Casimir bounds for V₉ as a polyhedron of 2 triangles and 6 quadrilaterals

Sites 1, 2, 3, 4, 6 are V⁴⁺ (s = 1/2); sites 5, 7, 8, 9 are V³⁺ (s = 1). H = Σ J Sᵢ·Sⱼ over 15 bonds (model values, cm⁻¹):
J = 40 on 1–8, 2–7, 4–5, 4–8, 5–6, 6–7
J = 30 on 5–9, 7–8, 7–9, 8–9
J = 20 on 1–2, 1–3, 2–3, 3–4, 3–6
Bound E₀, the lowest of its 2592 energies, by splitting H into solvable pieces.

Bounds are rounded outwards (lower ones down, upper ones up). Gaps, the slack and its shares come from the printed numbers.

If H is a sum of pieces, E₀ is at least the sum of their lowest eigenvalues. S(A) sums the spins on the sites A, so S(A)² = Σ s(s+1) + 2Σ Sᵢ·Sⱼ. Two such spins of sizes a and b, coupled to c (written a ⊗ b → c), have S(A)·S(B) = [c(c+1) − a(a+1) − b(b+1)]/2. Images are under (1 2)(4 6)(7 8).

Minimizing each bond, E₀ ≥ −5×20×(1/2)×(1/2 + 1) − 6×40×(1/2)×(1 + 1) − 4×30×1×(1 + 1) = −555. That would need S₇·S(2,6,8,9) = −2×1 − 2×2 = −6, below its minimum −4.

A star is a site with some of its neighbours. A linear program shares the couplings among stars:
  15 S₇·S(2,6,8,9) ≥ −15×1×(3 + 1) = −60; likewise S₈·S(1,4,7,9)
  10 S₁·S(2,3,8) ≥ −10×(1/2)×(2 + 1) = −15; likewise S₂·S(1,3,7)
  20 S₄·S(3,5,8) ≥ −20×(1/2)×(5/2 + 1) = −35; likewise S₆·S(3,5,7)
  20 S₅·S(4,6,9) ≥ −20×1×(2 + 1) = −60
  5 S₇·S(2,6,9) ≥ −5×1×(2 + 1) = −15; likewise S₈·S(1,4,9)
  10 S₉·S(5,7,8) ≥ −10×1×(3 + 1) = −40
  10 S₁·S(3,8) ≥ −10×(1/2)×(3/2 + 1) = −12.5; likewise S₂·S(3,7)
Pairs in several pieces get their full J: 2×10 = 20 on 1–2, 1–3; 15 + 2×10 + 5 = 40 on 1–8; 2×20 = 40 on 4–5; 20 + 15 + 5 = 40 on 4–8; 20 + 10 = 30 on 5–9; 2×15 = 30 on 7–8; 15 + 10 + 5 = 30 on 7–9 (and pairs equivalent by symmetry). So E₀ ≥ −2×60 − 2×15 − 2×35 − 60 − 2×15 − 40 − 2×12.5 = −375. Triangles such as S(1,2,3)² gain nothing. Bicliques such as S(1,4)·S(3,8) gain nothing.

Any state's mean energy bounds E₀ from above. A collinear state with 3, 5, 7, 8 down frustrates 1–2, 7–8 and gives −3×30 − 6×20 − 4×5 + 5 + 30 = −195. In a coupled state Sᵢ acts as gᵢS(A) (projection theorem), with g = 1 at first. Joining A to B adds the energy K times the product S(A)·S(B), where K = Σ J gᵢgⱼ over the bonds between them:
  Align S(3,8) to 3/2: g = 1/3 for s = 1/2 and 2/3 for s = 1.
  Align S(6,9) to 3/2: g = 1/3 for s = 1/2 and 2/3 for s = 1.
  S₂ with S₇, 1/2 ⊗ 1 → 1/2: product (0.75 − 0.75 − 2)/2 = −1, K = 40, energy −40; g scales by (0.75 − 1)/0.75 = −1/3 and 4/3.
  S₁ with S(3,8), 1/2 ⊗ 3/2 → 1: product (2 − 0.75 − 3.75)/2 = −1.25, K = 20×(1/3) + 40×(2/3) = 100/3, energy −125/3; g scales by (0.75 − 1.25)/2 = −1/4 and 5/4.
  S(1,3,8) with S₅, 1 ⊗ 1 → 2: product (6 − 2 − 2)/2 = 1, K = 0, energy 0; g scales by 1/2 and 1/2.
  S(1,3,5,8) with S₄, 2 ⊗ 1/2 → 3/2: product (3.75 − 6 − 0.75)/2 = −1.5, K = 20×(5/24) + 40×(1/2) + 40×(5/12) = 245/6, energy −61.25; g scales by (6 − 1.5)/3.75 = 6/5 and −1/5.
  S(2,7) with S(6,9), 1/2 ⊗ 3/2 → 1: product (2 − 0.75 − 3.75)/2 = −1.25, K = 40×(1/3)×(4/3) + 30×(2/3)×(4/3) = 400/9, energy −500/9; g scales by (0.75 − 1.25)/2 = −1/4 and 5/4.
  S(1,3,4,5,8) with S(2,6,7,9), 3/2 ⊗ 1 → 1/2: product (0.75 − 3.75 − 2)/2 = −2.5, K = 20×(−3/20)×(1/12) + 20×(1/12)×(1/4) + 20×(1/4)×(5/12) + 40×(5/12)×(3/5) + 30×(3/5)×(5/6) + 30×(−1/3)×(1/2) + 30×(1/2)×(5/6) = 34.75, energy −86.875.
So E₀ ≤ −40 − 125/3 − 61.25 − 500/9 − 86.875 = −20545/72, with S = 1/2.

method | certified E₀ | relative gap to −302.50
15 bonds | ≥ −555.00 | 83%
+ 57 stars | ≥ −375.00 | 24%
+ 2 triangles | ≥ −375.00 | 24%
+ 6 bicliques | ≥ −375.00 | 24%
+ mixtures of S(A)², S(B)², S(A)·S(B) (0.2 s) | ≥ −319.13 | 5.5%
SDP, ⟨O†O⟩ ≥ 0 for O linear in the spins (21 moments, <0.1 s) | ≥ −473.44 | 57%
SDP, O quadratic (283 moments, 0.1 s) | ≥ −307.72 | 1.7%
collinear | ≤ −195.00 | 36%
coupled | ≤ −285.34 | 5.7%
diagonalization (blocks ≤ 148, <0.1 s) | −302.51 to −302.50 | 0

Uncertified ⟨Sᵢ·Sⱼ⟩, averaged over images, in the ground state (coupled state in brackets): −0.095 (0.031) on 1–2, −0.189 (−0.234) on 1–3, −0.913 (−0.917) on 1–8, −0.250 (−0.286) on 3–4, −0.660 (−0.688) on 4–5, −0.711 (−0.590) on 4–8, −1.438 (−1.250) on 5–9, 0.087 (0.417) on 7–8, −0.997 (−1.076) on 7–9. The last split's slack, −302.5 + 375 = 72.5, divides among its pieces by how far their means in that state (from unrounded correlations) exceed their minima:
piece | mean | minimum | share with images
15 S₇·S(2,6,8,9) | −38 | −60 | 61%
10 S₁·S(2,3,8) | −12.0 | −15 | 8%
10 S₉·S(5,7,8) | −34.3 | −40 | 8%
20 S₄·S(3,5,8) | −32.4 | −35 | 7%
20 S₅·S(4,6,9) | −55.2 | −60 | 7%
5 S₇·S(2,6,9) | −13.1 | −15 | 5%
10 S₁·S(3,8) | −11.0 | −12.5 | 4%

Diagonalization finds S = 1/2 for the ground state. It puts other total spins, led by 3/2, above −267.31, so at least 35.19 cm⁻¹ higher.